Bounds on the magnetization of the infinite-U Hubbard model on the square tube at n = 1/2

Spin-½ electrons move on an infinite one-dimensional lattice with sites A, B, C and D in each cell, and the operators c are projected so that no site is doubly occupied. Each cell's bonds, with the far end's cell offset in brackets, are of two types:
  α (legs): A–A(1), B–B(1), C–C(1), D–D(1), with t = 1
  β (rungs): A–B, A–D, B–C, C–D, with t = 2
Each site has four bonds.

  H = −Σ_bonds t T_ij,

with T_ij = Σ_σ (c†_iσ c_jσ + h.c.) and n_i = n_i↑ + n_i↓. There are n = 1/2 electrons per site, or 2 per cell. Let m be twice the total Sᶻ per site, and e(m) the lowest energy per site at that m. How large can m be in a ground state, with and without a field term −b m?

Bounds are rounded outwards (lower ones down, upper ones up), and the lines' intercepts down. Percentages come from the printed numbers, and the percentage of saturation is rounded up.

Lower bounds come from Anderson's argument. In a symmetry-averaged state equivalent terms have equal means, so one cell of H − μ Σ n_i − 2bSᶻ has the same mean as any cluster operator h with the same total coefficient for each type of term. That mean is at least the lowest level of h over all particle numbers. All sites are equivalent. The coefficients are optimized on the sites A0 A1 B1 D1 A2, and then on A0 B0 C0 A1 B1 C1 D1 A2 B2 C2, there with T_ij and S_i·S_j allowed on further pairs (S_i the spin at i), in 11 s a point. Sites are named by position, so B1 is site B of cell 1. Upper bounds are from matrix-product states of bond dimension up to 56. The gap between the two is given relative to the energy 1.441 that the lowest trial state gains over uncorrelated sites, filled at random. These have energy 0.

At m = 1/8, with sites numbered from 1 as listed, the coefficients on five sites, at μ = 0.53 and b = 0.14, round to
  h = −4(T_12 + T_25)/2 − 8(T_23 + T_24)/2 − 0.73(n_1 + n_5)/2 − 0.38 n_2 − 1.01(n_3 + n_4)/2 − 0.02(Sᶻ_1 + Sᶻ_5)/2 − 0.77 Sᶻ_2 − 0.33(Sᶻ_3 + Sᶻ_4)/2.
With 0, 1, 2, … electrons the lowest levels are about 0.00, −6.98, −8.357, −8.361, −8.352, −2.68. The proved minimum gives e ≥ [−8.3609 + 0.53 × 2 + 0.14 × 0.5]/4 ≥ −1.808.

At m = 3/8, the coefficients on five sites, at μ = −0.675 and b = 0.706, round to
  h = −4(T_12 + T_25)/2 − 8(T_23 + T_24)/2 + 0.893(n_1 + n_5)/2 + 0.878 n_2 + 0.929(n_3 + n_4)/2 − 1.786(Sᶻ_1 + Sᶻ_5)/2 − 2.004 Sᶻ_2 − 1.858(Sᶻ_3 + Sᶻ_4)/2.
The levels are about 0.00, −6.387, −6.387, −6.387, −6.387, −0.12. The proved minimum gives e ≥ [−6.3874 − 0.675 × 2 + 0.706 × 1.5]/4 ≥ −1.670.

The table's other lower bounds, including all those on 10 sites, come from separate certificates that are not shown. Unless stated otherwise, what follows uses the better lower bound in each row. Full polarization is m = 1/2. Each certificate holds at every m, as a line of slope b below e(m).
m | lower bound, 5 sites | lower bound, 10 sites | upper bound | gap | the better bound's line
0 | −1.819 | −1.509 | −1.441 | 4.7% | −1.509
1/8 | −1.808 | −1.508 | −1.409 | 6.9% | −1.512 + 0.026m
1/6 | −1.801 | −1.507 | −1.415 | 6.4% | −1.518 + 0.061m
1/4 | −1.758 | −1.498 | −1.400 | 6.8% | −1.537 + 0.156m
1/3 | −1.700 | −1.478 | −1.380 | 6.8% | −1.617 + 0.415m
3/8 | −1.670 | −1.457 | −1.339 | 8.2% | −1.675 + 0.581m
1/2 | −1.582 | −1.368 | −1.317 | 3.5% | –
At full polarization any large enough b will do, so no line is listed.

Without a field, no line may lie above a trial energy at the ground state's m. Here the state with m = 0 reaches −1.441, so m ≤ (−1.441 + 1.675)/0.581 ≤ 0.41. That is 82% of saturation at most. By convexity and spin reversal e(0) is the minimum, so full polarization costs at least −1.368 + 1.441 = 0.073 and at most −1.317 + 1.509 = 0.192 per site. To beat the state with m = 0, saturation needs b ≥ (−1.368 + 1.441)/0.5 ≥ 0.146.

In a field, m minimizes e − bm. A line a + sm and a trial value Φ of e − bm then require a + (s − b)m ≤ Φ.
  At b = 0.46 the state with m = 1/2 reaches −1.547, so m ≥ (−1.547 + 1.509)/(0 − 0.46) ≥ 0.08.
  At b = 0.12, 0.24 or 0.34 the table's lines give no useful limit on m.

Convexity also brackets the field that holds a given m between chords (lower limits under 0.01 are left out):
  m = 1/8: b ≤ (−1.317 + 1.508)/0.375 ≤ 0.51
  m = 1/6: b ≤ (−1.317 + 1.507)/(1/3) ≤ 0.57
  m = 1/4: b ≤ (−1.317 + 1.498)/0.25 ≤ 0.73
  m = 1/3: b ≤ (−1.317 + 1.478)/(1/6) ≤ 0.97
  m = 3/8: b ≤ (−1.317 + 1.457)/0.125 ≤ 1.12